Ground-space overlaps and the gap of a 4-state chain with a matrix-product ground state

On an infinite chain with the states |0⟩, |1⟩, |2⟩, |3⟩, Ω has amplitudes ⋯A(s₁)A(s₂)⋯, where
A(0) = [[2,0], [1,1]]
A(1) = [[2,1], [−2,−3]]
A(2) = [[2,−1], [−2,0]]
A(3) = [[0,2], [1,3]]
In H = Σhᵢ, each h projects 2 adjacent sites on the kernel of their density matrix in Ω. Bound the bulk gap Δ.

All bounds are rounded outwards (lower ones down, upper ones up). Percentages come from the printed bounds.

The entries of A(s₁)A(s₂) give the 2-site states that occur in Ω:
(1,1): 4|00⟩ + 4|01⟩ + 4|02⟩ + 5|10⟩ + 2|11⟩ + 2|12⟩ + |13⟩ + 3|20⟩ + 6|21⟩ + 6|22⟩ − |23⟩ + 2|30⟩ − 4|31⟩ − 4|32⟩ + 2|33⟩
(1,2): 2|01⟩ − 2|02⟩ + 4|03⟩ + |10⟩ − |11⟩ − 2|12⟩ + 7|13⟩ − |20⟩ + 5|21⟩ − 2|22⟩ + |23⟩ + 2|30⟩ − 6|31⟩ + 6|33⟩
(2,1): 3|00⟩ + |03⟩ − 7|10⟩ + 2|11⟩ + 2|12⟩ − 3|13⟩ − 4|20⟩ − 4|21⟩ − 4|22⟩ + 5|30⟩ − 4|31⟩ − 4|32⟩ + 3|33⟩
(2,2): |00⟩ − 2|01⟩ − |02⟩ + 5|03⟩ − 3|10⟩ + 7|11⟩ + 2|12⟩ − 13|13⟩ − 2|21⟩ + 2|22⟩ − 4|23⟩ + 3|30⟩ − 8|31⟩ − |32⟩ + 11|33⟩
They span 4 of 16 dimensions. Products of length 1 span all 2×2 matrices and 2 sites have exactly 4 zero-energy states. So on any longer stretch those differ only by their end indices, and Ω is the infinite chain's only one.

Lower bounds. Let εₘ be the least nonzero level of m consecutive terms with open ends. Terms more than 1 apart commute, so their products are ≥ 0, and ‖h‖ ≤ 1. Squaring the block and adding its translates, as Knabe did, then gives Δ ≥ (mεₘ − 1)/(m − 1), which no length below makes positive. Gosset and Mozgunov's weights j(m + 1 − j) on the terms give (25/21)(ε₄ − 1/5) at m = 4. A semidefinite program also finds a γ for which H² − γH splits into positive m-term pieces and positive distant products, so Δ ≥ γ.
m | largest matrix | εₘ ≥ | Gosset–Mozgunov | unknowns in the program | γ | seconds
2 | 64 | 0.4425 | none | 78 | 0.0635 | 0.06
3 | 256 | 0.2780 | none | 1830 | 0.118 | 5
4 | 1024 | 0.2151 | 0.0179 | – | not run | 1

The transfer map E(X) = ΣA(s)XA(s)ᵀ is [[12,0,0,6], [−6,−4,2,3], [−6,2,−4,3], [10,10,10,19]] on X₁₁,X₁₂,X₂₁,X₂₂. From (x + 6)(x − 24)(x² − 5x − 74) = 0 its top eigenvalue is λ = 24, with left eigenvector L = [[35,30], [30,78]] and right R = diag(1, 2). The next in modulus is 11.46, so the correlation length is 1.35.

Inner products of n-site ground states are entries of Eⁿ:
E²: [[204,60,60,186], [−30,50,14,15], [−30,14,50,15], [190,170,170,481]]
E³: [[3588,1740,1740,5118], [−594,−22,194,297], [−594,194,−22,297], [5050,4470,4470,11299]]
They fix δ = ‖G_XY G_YZ − G_XYZ‖, where G projects on the zero-energy states of adjacent stretches X, Y, Z. Following Fannes, Nachtergaele and Werner, cover the chain by blocks XY of m terms, s = |X| = |Z| sites apart. Each is at least εₘ(1 − G), and those projectors add up to an operator with gap at least 1 − 2δ. Averaging over the s placements gives Δ ≥ (s/m)εₘ(1 − 2δ):
2+1+2 sites: δ ≤ 0.627, no bound
2+2+2 sites: δ ≤ 0.368, Δ ≥ (2/3)·0.2780·0.264 ≥ 0.0489
3+2+3 sites: δ ≤ 0.324, Δ ≥ (3/4)·0.2151·0.352 ≥ 0.0567
Nachtergaele's martingale method instead sorts an excitation by the leftmost site Z at which it leaves the ground space. If YZ has n sites and m terms, X is infinite and δ√n < 1, then Δ ≥ εₘ(1 − δ√n)²/m:
∞+2+1 sites: δ ≤ 0.28, δ√3 ≤ 0.485, Δ ≥ 0.4425·0.515²/2 ≥ 0.0586
∞+3+1 sites: δ ≤ 0.149, δ√4 ≤ 0.298, Δ ≥ 0.2780·0.702²/3 ≥ 0.0456
∞+4+1 sites: δ ≤ 0.0758, δ√5 ≤ 0.17, Δ ≥ 0.2151·0.83²/4 ≥ 0.0370

One site has density matrix [[247,−242,−68,363], [−242,663,161,−770], [−68,161,141,−208], [363,−770,−208,1241]]/2292. A single mode Σₓe^(ikx)(Oₓ − ⟨O⟩)Ω is orthogonal to Ω, so Δ is at most its energy f/S, where f and S are the Fourier sums over all x of ⟨O₀†HOₓ⟩ and of the connected Cₓ = ⟨O₀†Oₓ⟩. Cₓ and S come from unrounded values. The 9 best distinct bounds from the |s⟩⟨t|, with k the best multiple of π/2 or π/3 for each O:
O | ⟨O⟩ | C₀, C₁, C₂ | f | k | S | Δ ≤
|0⟩⟨3| | 121/764 | 0.516, 0.0174, 0.00132 | 0.7367 + 0.09839 cos k | π | 0.4801 | 1.33
|1⟩⟨0| | −0.106 | 0.0966, −0.00700, 0.00694 | 0.124 − 0.00403 cos k | π | 0.125 | 1.03
|1⟩⟨1| | 221/764 | 0.206, −0.0149, 0.00264 | 0.269 + 0.0272 cos k | π | 0.244 | 0.991
|1⟩⟨2| | 0.0702 | 0.0566, −0.0101, 0.00282 | 0.0825 − 0.0145 cos k | π | 0.0841 | 1.16
|1⟩⟨3| | −0.336 | 0.429, 0.0293, 0.00651 | 0.567 + 0.122 cos k | π | 0.375 | 1.19
|2⟩⟨2| | 47/764 | 0.0577, 0.00978, 0.00479 | 0.0797 + 0.00970 cos k | 0 | 0.0955 | 0.937
|3⟩⟨0| | 121/764 | 0.0827, 0.0174, 0.00132 | 0.102 + 0.0370 cos k | 0 | 0.128 | 1.09
|3⟩⟨1| | −0.336 | 0.176, 0.0293, 0.00651 | 0.220 + 0.0585 cos k | 0 | 0.266 | 1.05
|3⟩⟨3| | 0.541 | 0.248, −0.0158, 0.0197 | 0.2869 + 0.01081 cos k | π | 0.3201 | 0.863
Optimizing a plane wave of one tensor that replaces the A's on 1, 2, 3, 4 sites (12, 48, 192, 768 parameters, 5 s) gives Δ ≤ 0.214, 0.209, 0.207, 0.206 at k = 0.

So 0.118 ≤ Δ ≤ 0.206, a width of 43% of the upper bound. Overlapping blocks reach 28% of the upper bound, and the martingale method 28%.